Testing the pair occupations of five fermion modes

Let pᵢ = ⟨nᵢ⟩ and pᵢⱼ = ⟨nᵢnⱼ⟩, in percent. Does any state, with any mixture of particle numbers, have these values?
  (a) p₁ = 50, p₂ = 54, p₃ = 46, p₄ = 48, p₅ = 46, p₁₂ = 30, p₁₃ = 12, p₁₄ = 22, p₁₅ = 10, p₂₃ = 18, p₂₄ = 20, p₂₅ = 26, p₃₄ = 24, p₃₅ = 16, p₄₅ = 20
  (b) p₁ = 28, p₂ = 54, p₃ = 12, p₄ = 58, p₅ = 50, p₁₂ = 12, p₁₃ = 12, p₁₄ = 16, p₁₅ = 20, p₂₃ = 12, p₂₄ = 42, p₂₅ = 32, p₃₄ = 0, p₃₅ = 12, p₄₅ = 28
  (c) p₁ = 50, p₂ = 60, p₃ = 55, p₄ = 80, p₅ = 40, p₁₂ = 30, p₁₃ = 15, p₁₄ = 45, p₁₅ = 15, p₂₃ = 30, p₂₄ = 45, p₂₅ = 15, p₃₄ = 40, p₃₅ = 30, p₄₅ = 40
  (d) p₁ = 40, p₂ = 36, p₃ = 50, p₄ = 64, p₅ = 56, p₁₂ = 18, p₁₃ = 8, p₁₄ = 20, p₁₅ = 20, p₂₃ = 16, p₂₄ = 20, p₂₅ = 26, p₃₄ = 22, p₃₅ = 24, p₄₅ = 40

(a) A two-body density matrix must obey the N-representability conditions D, G and Q. Their diagonal parts say that a pair's four outcomes have nonnegative probabilities, pᵢⱼ, pᵢ − pᵢⱼ, pⱼ − pᵢⱼ and 100 − pᵢ − pⱼ + pᵢⱼ:
modes | both | first only | second only | neither
1 2 | 30 | 20 | 24 | 26
1 3 | 12 | 38 | 34 | 16
1 4 | 22 | 28 | 26 | 24
1 5 | 10 | 40 | 36 | 14
2 3 | 18 | 36 | 28 | 18
2 4 | 20 | 34 | 28 | 18
2 5 | 26 | 28 | 20 | 26
3 4 | 24 | 22 | 24 | 30
3 5 | 16 | 30 | 30 | 24
4 5 | 20 | 28 | 26 | 26
For three modes, the unknown ⟨nᵢnⱼnₖ⟩ cancels between opposite outcomes. All three agree with probability 100 − pᵢ − pⱼ − pₖ + pᵢⱼ + pᵢₖ + pⱼₖ (the T1 condition), and i alone differs with pᵢ − pᵢⱼ − pᵢₖ + pⱼₖ (T2):
modes | agree | each alone differs
1 2 3 | 10 | 26, 18, 46
1 2 4 | 20 | 18, 26, 36
1 2 5 | 16 | 36, 8, 40
1 3 4 | 14 | 40, 32, 14
1 3 5 | −4 | 44, 28, 32
1 4 5 | 8 | 38, 16, 38
2 3 4 | 14 | 40, 24, 22
2 3 5 | 14 | 26, 38, 22
2 4 5 | 18 | 28, 34, 20
3 4 5 | 20 | 26, 20, 34

The negative entry for modes 1, 3 and 5 rules them out. In another form, X = n₁ + n₃ + n₅ − 1 is a whole number, so X(X − 1)/2 ≥ 0. As n² = n, its mean in percent would be
  100 − p₁ − p₃ − p₅ + p₁₃ + p₁₅ + p₃₅ = 100 − 50 − 46 − 46 + 12 + 10 + 16 = −4,
so no state has these values.

(b) For pairs:
modes | both | first only | second only | neither
1 2 | 12 | 16 | 42 | 30
1 3 | 12 | 16 | 0 | 72
1 4 | 16 | 12 | 42 | 30
1 5 | 20 | 8 | 30 | 42
2 3 | 12 | 42 | 0 | 46
2 4 | 42 | 12 | 16 | 30
2 5 | 32 | 22 | 18 | 28
3 4 | 0 | 12 | 58 | 30
3 5 | 12 | 0 | 38 | 50
4 5 | 28 | 30 | 22 | 20
For triples:
modes | agree | each alone differs
1 2 3 | 42 | 16, 42, 0
1 2 4 | 30 | 42, 16, 12
1 2 5 | 32 | 28, 30, 10
1 3 4 | 30 | 0, 16, 54
1 3 5 | 54 | 8, 8, 30
1 4 5 | 28 | 20, 34, 18
2 3 4 | 30 | 0, 42, 28
2 3 5 | 40 | 22, 20, 18
2 4 5 | 40 | 8, 20, 32
3 4 5 | 20 | 28, 42, 10

All pass, and a mixture of occupations has these values: 20% 00000, 10% 00001, 22% 01010, 20% 01011, 8% 10010, 8% 10011, 12% 11101.

(c) For pairs:
modes | both | first only | second only | neither
1 2 | 30 | 20 | 30 | 20
1 3 | 15 | 35 | 40 | 10
1 4 | 45 | 5 | 35 | 15
1 5 | 15 | 35 | 25 | 25
2 3 | 30 | 30 | 25 | 15
2 4 | 45 | 15 | 35 | 5
2 5 | 15 | 45 | 25 | 15
3 4 | 40 | 15 | 40 | 5
3 5 | 30 | 25 | 10 | 35
4 5 | 40 | 40 | 0 | 20
For triples:
modes | agree | each alone differs
1 2 3 | 10 | 35, 15, 40
1 2 4 | 30 | 20, 30, 20
1 2 5 | 10 | 20, 30, 40
1 3 4 | 15 | 30, 45, 10
1 3 5 | 15 | 50, 25, 10
1 4 5 | 30 | 30, 10, 30
2 3 4 | 20 | 25, 30, 25
2 3 5 | 20 | 45, 10, 25
2 4 5 | 20 | 40, 10, 30
3 4 5 | 35 | 25, 30, 10

All pass, and a mixture of occupations has these values: 10% 00011, 10% 00110, 15% 01100, 15% 01111, 5% 10000, 15% 10111, 30% 11010.

(d) For pairs:
modes | both | first only | second only | neither
1 2 | 18 | 22 | 18 | 42
1 3 | 8 | 32 | 42 | 18
1 4 | 20 | 20 | 44 | 16
1 5 | 20 | 20 | 36 | 24
2 3 | 16 | 20 | 34 | 30
2 4 | 20 | 16 | 44 | 20
2 5 | 26 | 10 | 30 | 34
3 4 | 22 | 28 | 42 | 8
3 5 | 24 | 26 | 32 | 18
4 5 | 40 | 24 | 16 | 20
For triples:
modes | agree | each alone differs
1 2 3 | 16 | 30, 10, 44
1 2 4 | 18 | 22, 18, 42
1 2 5 | 32 | 28, 12, 28
1 3 4 | −4 | 34, 40, 30
1 3 5 | 6 | 36, 38, 20
1 4 5 | 20 | 40, 24, 16
2 3 4 | 8 | 22, 32, 38
2 3 5 | 24 | 18, 36, 22
2 4 5 | 30 | 30, 30, 10
3 4 5 | 16 | 44, 26, 14

The negative entry for modes 1, 3 and 4 rules them out. In another form, X = n₁ + n₃ + n₄ − 1 is a whole number, so X(X − 1)/2 ≥ 0. Its mean in percent would be
  100 − p₁ − p₃ − p₄ + p₁₃ + p₁₄ + p₃₄ = 100 − 40 − 50 − 64 + 8 + 20 + 22 = −4,
so no state has these values.